Three bosons on a ring with a barrier

Three bosons (ħ = m = 1) move in the continuum on a ring of circumference 6, with −3 ≤ x ≤ 3, in the potential v(x) = 2χ[−0.25, 0.25], where χ is 1 on its interval and 0 elsewhere. They have the Gaussian repulsion w(r) = 4 exp(−r²) along the chord r = (6/π)|sin(πΔx/6)|. E is the lowest level without flux. What does a flux Φ of half a quantum do?

Bounds, including those on w and one-particle levels, are rounded outwards (lower ones down, upper ones up). Tabulated gaps come from the printed numbers.

The lowest one-particle levels are:
Φ | orbital | free wavenumber | energy to first order in v | certified at least
0 | 1 | 0 | 0 + 0.167 | 0.085
0 | 2, 3 | ±(1/3)π | 0.548 + 0.167 ± 0.159 | 0.555, 0.832
0 | 4, 5 | ±(2/3)π | 2.193 + 0.167 ± 0.138 | 2.219, 2.514
½ | 1, 2 | ±(1/6)π | 0.137 + 0.167 ± 0.165 | 0.138, 0.353
Dropping w gives E ≥ 3 × 0.085 = 0.255, and w ≥ w(6/π) ≥ 0.104 for each of three pairs raises that to 0.567.

A preliminary trial state gives E ≤ 2.86. Bazley's inequality w ≥ P[P(w + c)⁻¹P]⁻¹P − c holds for any projection P and shift c > 0. If P keeps the orbital products with energy under the cutoff 2.86 + 3c, all others stay at or above 2.86, and a finite matrix gives the bound. Projected singly, the pairs in the orbitals (1,1,1), even or odd under exchange, would trade means for harmonic means:
pair | number | ⟨w⟩ | 1/⟨1/(w + 0.7)⟩ − 0.7
(1,1) even | 3 | 1.490 | 0.777
First order is about 0.255 + 3 × 1.490 ≈ 4.725. The cutoff 4.96 keeps 24 states and gives 2.840. The best trial state's main configurations in the first eight orbitals have these uncertified weights.
orbitals | energy | in that matrix's lowest state | in the best trial state
(1,1,1) | 3 × 0.085 = 0.255 | 0.5283 | 0.5292
(1,2,2) | 0.085 + 2 × 0.555 = 1.195 | 0.1575 | 0.1565
(1,1,3) | 2 × 0.085 + 0.832 = 1.002 | 0.1567 | 0.1558
(1,3,3) | 0.085 + 2 × 0.832 = 1.749 | 0.0415 | 0.0424
(2,3,4) | 0.555 + 0.832 + 2.219 = 3.606 | 0.0412 | 0.0389
(2,2,5) | 2 × 0.555 + 2.514 = 3.624 | 0.0238 | 0.0243
(3,3,3) | 3 × 0.832 = 2.496 | 0.0217 | 0.0215
all others | – | 0.0293 | 0.0314

Rayleigh–Ritz gives upper bounds, and gaps are relative to w's effect, 2.60.
c | cutoff | states | lower | upper | gap | time
0.7 | 4.96 | 24 | 2.840 | 2.883 | 1.7% | 50 ms
2 | 8.86 | 59 | 2.8484 | 2.8522 | 0.15% | 60 ms
5 | 17.86 | 159 | 2.85075 | 2.85103 | 0.011% | 90 ms
10 | 32.86 | 388 | 2.850887 | 2.850951 | 0.0025% | 0.14 s
20 | 62.86 | 972 | 2.850888 | 2.850950 | 0.0024% | 0.70 s
So 2.850888 ≤ E ≤ 2.850950. Even without w, the enclosures of the orbital energies would leave a gap of 2.8×10⁻⁵. The trial state has ⟨Σw⟩ ≈ 1.89 and largest natural occupations 2.195, 0.417, 0.296, 0.050.

The same method encloses the other state.
state | bound without w | main orbitals and weight | lower | upper | minus E
lowest level at Φ = ½ | 0.414 | (1,2,2), 38% | 3.115371 | 3.115410 | [0.264421, 0.264522]
The flux raises the ground state by between 0.264421 and 0.264522.

Other repulsions give:
w | ground state at Φ = 0 | at Φ = ½ | shift
0.4 exp(−r²) | [0.65441, 0.65445] | [0.87954, 0.87956] | [0.22509, 0.22515]
exp(−r²) | [1.13534, 1.13540] | [1.40236, 1.40239] | [0.26696, 0.26705]
2 exp(−r²) | [1.79256, 1.79263] | [2.07160, 2.07164] | [0.27897, 0.27908]
6 exp(−r²) | [3.72253, 3.72261] | [3.96944, 3.96949] | [0.24683, 0.24696]